Is there a gap in a four-state chain with the moves 01 ↔ 23, 02 ↔ 20 and 03 ↔ 30?

Each site of an infinite chain has the states |0⟩, |1⟩, |2⟩, |3⟩, and H = Σhᵢ, where hᵢ acts on 2 consecutive sites as P₁ + P₂ + P₃, with orthogonal projectors on
P₁: 2|01⟩ − |23⟩
P₂: 2|02⟩ − 3|20⟩
P₃: 2|03⟩ − |30⟩
Bound Δ, the infimum of the positive spectrum over all finite defects and domain walls between zero-energy states.

All bounds are rounded outwards (lower ones down, upper ones up).

The moves conserve the counts N(1) + N(2) and N(1) + N(3). Up to period 3, the repeating patterns on which no term acts are 0, 1, 2, 3, 12, 13, 112, 113, 122, 132 and 133.

Upper bounds. H maps a finite defect in such patterns only to other shapes and positions of it, and any positive level among these is at least Δ (z is the Bloch phase per step, tried at ±1). A search of hundreds of defects for low levels gave these examples:
- …000 3 000… only hops, in steps of 1. On it 5H = 5 − 2z − 2z⁻¹. At z = 1 this is 1/5.
- …000 2 000… only hops, in steps of 1. On it 13H = 13 − 6z − 6z⁻¹. At z = 1 this is 1/13.
- …111 0022 111… belongs to a closed class of 18 shapes, which stays in place. Here there is 1 zero mode, and the next level is at most 0.009506.
- …111 0222 333… reaches more than 1000 shapes. Keeping 3, 10, 40, 200, 1000 of them, always adding the narrowest neighbour (widths up to 4, 5, 12, 52, 252), and minimizing ⟨H²⟩/⟨H⟩, which ignores zero modes, gives Δ ≤ 0.962, 0.131, 0.00552, 0.00552, 0.00552.

On 3 sites, h₁+h₂ splits the strings on which it acts into connected classes:
001 010 023 203 230: [[52,0,−26,0,0], [0,52,0,0,−26], [−26,0,33,−30,0], [0,0,−30,97,−26], [0,−26,0,−26,26]]/65, characteristic polynomial x(1625x⁴ − 6500x³ + 8685x² − 4370x + 564), eigenvalues 0, 0.193, 0.939, 1.06, 1.81
002 020 200 (and 1 more with this spectrum): [[4,−6,0], [−6,13,−6], [0,−6,9]]/13, eigenvalues 0, 7/13, 19/13
003 030 300 (and 2 more with this spectrum): [[4,−2,0], [−2,5,−2], [0,−2,1]]/5, eigenvalues 0, 3/5, 7/5
011 231 (and 5 more with this spectrum): [[4,−2], [−2,1]]/5, eigenvalues 0, 1
021 201 223: [[20,−30,0], [−30,97,−26], [0,−26,13]]/65, characteristic polynomial x(65x² − 130x + 29), eigenvalues 0, (65 − 6√65)/65, (65 + 6√65)/65
032 302 320: [[52,−26,0], [−26,33,−30], [0,−30,45]]/65, characteristic polynomial x(65x² − 130x + 61), eigenvalues 0, (65 − 2√65)/65, (65 + 2√65)/65

Lower bounds. Let εₘ be the least nonzero level of m consecutive terms with open ends. Terms more than 1 apart commute, so their products are ≥ 0, and ‖h‖ ≤ 1. Squaring the block and adding its translates, as Knabe did, then gives Δ ≥ (mεₘ − 1)/(m − 1), which no length below makes positive. A semidefinite program also looks for a γ for which H² − γH splits into positive m-term pieces and positive distant products, so Δ ≥ γ.
m | largest matrix | εₘ ≥ | in the class of | unknowns in the program | γ | seconds
2 | 5 | 0.1927 | 001 | 3 | fails (≈ −0.086) | 0.02
3 | 9 | 0.0585 | 0021 | 37 | fails (≈ −0.056) | 0.07
4 | 23 | 0.0204 | 00221 | 340 | fails (≈ −0.036) | 0.3
5 | 53 | 0.00784 | 002221 | 2837 | fails (≈ −0.023) | 9
6 | 113 | 0.00317 | 0022211 | – | not run | 0.9

So Δ ≤ 0.00552, and none of these lower bounds is positive.